Local energies of the spin-½ XXZ comb with a field along z

Each cell n ∈ ℤ has spins aₙ and bₙ of length ½ (ħ = 1), and

H = Σₙ [aˣₙaˣₙ₊₁ + aʸₙaʸₙ₊₁ + 0.5 aᶻₙaᶻₙ₊₁ − 1.5 (aˣₙbˣₙ + aʸₙbʸₙ) − 0.75 (aᶻₙbᶻₙ + aᶻₙ + bᶻₙ)].

Bound the ground-state energy per cell, e, by Barta's inequality with Jastrow functions.

Bounds are rounded outwards (lower ones down, upper ones and ⟨H⟩ up). Gaps come from the printed bounds.

Turning a₁, b₁, a₃, b₃, … by π about z leaves no positive off-diagonal element. The ground state is then nonnegative, so for any ψ > 0, e is an average of the local energy Hψ/ψ per cell over configurations, and at least its minimum. A pattern lists the sites in the order a₁, b₁, a₂, … and repeats.

For ψ = 1 the local energy is −0.8125 on ↑↑, −0.4375 on ↑↓, 0.6875 on ↓↓, −0.625 on ↑↑↑↓, −1.375 on ↑↑↓↑, −1.1875 on ↑↓↓↑ and −1.0625 on ↑↑↑↓↓↑, and a search of all patterns finds nothing lower than −1.375.

For ψ = Πₙ u^(bᶻₙ), lowering aᶻₙ and raising aᶻₙ₊₁ multiplies ψ by 1; lowering aᶻₙ and raising bᶻₙ, by u.

pattern | local energy | at u = 3/2
↑↑ | −0.8125 | −0.8125
↑↓ | 0.3125 − 0.75u | −0.8125
↓↑ | 0.3125 − 0.75u⁻¹ | −0.1875
↓↓ | 0.6875 | 0.6875
↑↑↓↑ | −1 − 0.375u⁻¹ | −1.2500
↑↓↓↑ | −0.4375 − 0.375(u⁻¹ + u) | −1.2500
↑↑↑↑↓↑ | −0.9375 − 0.25u⁻¹ | −1.1042

Each piece of the local energy depends on at most three consecutive spins, so a configuration is a path through overlapping words, and the lowest is a cycle. The table shows a few, including the lowest from a search of them all, the pattern ↑↑↓↑, so e ≥ −1.25.

For ψ = Πₙ u^(bᶻₙ) v^(2 aᶻₙbᶻₙ), lowering aᶻₙ and raising aᶻₙ₊₁ multiplies ψ by v^(−2bᶻₙ + 2bᶻₙ₊₁); lowering aᶻₙ and raising bᶻₙ, by u.

pattern | local energy | at u = 2, v = 7/9
↑↑ | −0.8125 | −0.8125
↑↓ | 0.3125 − 0.75u | −1.1875
↓↑ | 0.3125 − 0.75u⁻¹ | −0.0625
↓↓ | 0.6875 | 0.6875
↑↑↓↑ | −1 − 0.375u⁻¹ | −1.1875
↑↑↓↑↑↓↓↑ | −0.46875 − 0.375u⁻¹ − 0.25v² − 0.1875u | −1.1825

With words of four spins, the search finds no cycle below the pattern ↑↓, so e ≥ −1.1875.

For ψ = Πₙ u^(bᶻₙ) v^(2 aᶻₙbᶻₙ) w^(2 aᶻₙaᶻₙ₊₁) t^(2 bᶻₙaᶻₙ₊₁), lowering aᶻₙ and raising aᶻₙ₊₁ multiplies ψ by v^(−2bᶻₙ + 2bᶻₙ₊₁) w^(−2aᶻₙ₋₁ + 2aᶻₙ₊₂) t^(−2bᶻₙ₋₁ + 2bᶻₙ); lowering aᶻₙ and raising bᶻₙ, by u w^(−2aᶻₙ₋₁ − 2aᶻₙ₊₁) t^(−2bᶻₙ₋₁ + 2aᶻₙ₊₁).

pattern | local energy | at u = 14/11, v = 3/4, w = 11/14, t = 10/11
↑↑ | −0.8125 | −0.8125
↑↓ | 0.3125 − 0.75uw⁻²t² | −0.9654
↓↑ | 0.3125 − 0.75u⁻¹w⁻²t² | −0.4764
↓↓ | 0.6875 | 0.6875
↑↑↑↑↓↑ | −0.9375 − 0.25u⁻¹w² | −1.0588
↑↑↑↓↓↑ | −11/48 − 0.25(u⁻¹w²t⁻² + ut⁻²) − (1/6)(t⁻² + v²t⁻²) | −1.0760
↑↑↑↑↓↑↓↑ | −0.375 − 0.1875(u⁻¹ + u⁻¹t²) − 0.25w⁻² | −1.0490
↑↑↑↑↓↓↓↑ | −0.28125 − 0.1875u⁻¹t⁻² − 0.125(v⁻²w⁻² + w⁻²t⁻²) | −1.0645
↑↑↑↓↑↑↓↑ | −0.5 − 0.1875(u⁻¹w² + uw⁻²) − 0.125t² | −1.08081

With words of seven spins, the search finds no cycle below the pattern ↑↑↑↓↑↑↓↑, so e ≥ −1.0809.

A matrix-product state of bond dimension 32 gives e ≤ −0.992. Each row below optimizes one factor for every product of z components of its type, but for the conserved total, whose factor affects only ⟨H⟩ and is tuned for that. Distances count places in the order above. The factors printed above were simplified, so a row of the same type can do better. A gap is the distance to −0.992 as a fraction of |e| ≈ 0.992.

products | factors | e ≥ | gap | some lowest patterns | ⟨H⟩ in ψ | time without ⟨H⟩
one site | 1 | −1.25 | 26% | ↑↑↓↑, ↑↓↓↑ | −0.910 | 0.01 s
pairs, distance ≤ 1 | 3 | −1.186 | 20% | ↑↓, ↑↑↓↑, ↑↑↓↑↑↓↓↑ | −0.920 | 0.02 s
pairs, distance ≤ 2 | 5 | −1.066 | 7.5% | ↑↑↑↑↓↑, ↑↑↑↓↓↑, ↑↑↑↑↓↑↓↑ | −0.956 | 0.03 s
pairs, distance ≤ 3 | 7 | −1.054 | 6.3% | ↑↓, ↑↑↑↓, ↑↑↑↑↓↑ | −0.965 | 0.05 s
pairs, distance ≤ 4 | 9 | −1.023 | 3.1% | ↑↑↑↑↓↑, ↑↑↑↑↑↓↓↑, ↑↑↑↑↓↑↑↑↓↑ | −0.969 | 0.1 s
pairs, distance ≤ 5 | 11 | −1.019 | 2.7% | ↑↑↑↓↑↓, ↑↑↑↓↑↑↓↑, ↑↑↑↑↑↑↓↑↓↑ | −0.972 | 0.3 s
pairs, distance ≤ 6 | 13 | −1.019 | 2.7% | ↑↑↑↓↑↓, ↑↑↑↓↑↑↓↑, ↑↑↑↑↑↑↓↑↓↑ | not computed | 1 s
degree ≤ 4, distance ≤ 2 | 7 | −1.065 | 7.4% | ↑↑↑↑↓↑, ↑↑↑↑↓↓, ↑↑↑↓↓↑ | −0.956 | 0.04 s
degree ≤ 4, distance ≤ 3 | 15 | −1.054 | 6.3% | ↑↓, ↑↑↑↓, ↑↑↑↑↓↑ | −0.966 | 0.2 s

So local energies and that state give −1.019 ≤ e ≤ −0.992. The lower bound comes from the optimized factors of the row “pairs, distance ≤ 6”, by a separate certificate that is not printed. For comparison, locally translation-invariant density matrices on eight spins give e ≥ −1.013 (0.3 s), a gap of 0.021, which is 1.3 times narrower than the 0.027 of local energies. Altogether, with those density matrices, −1.013 ≤ e ≤ −0.992.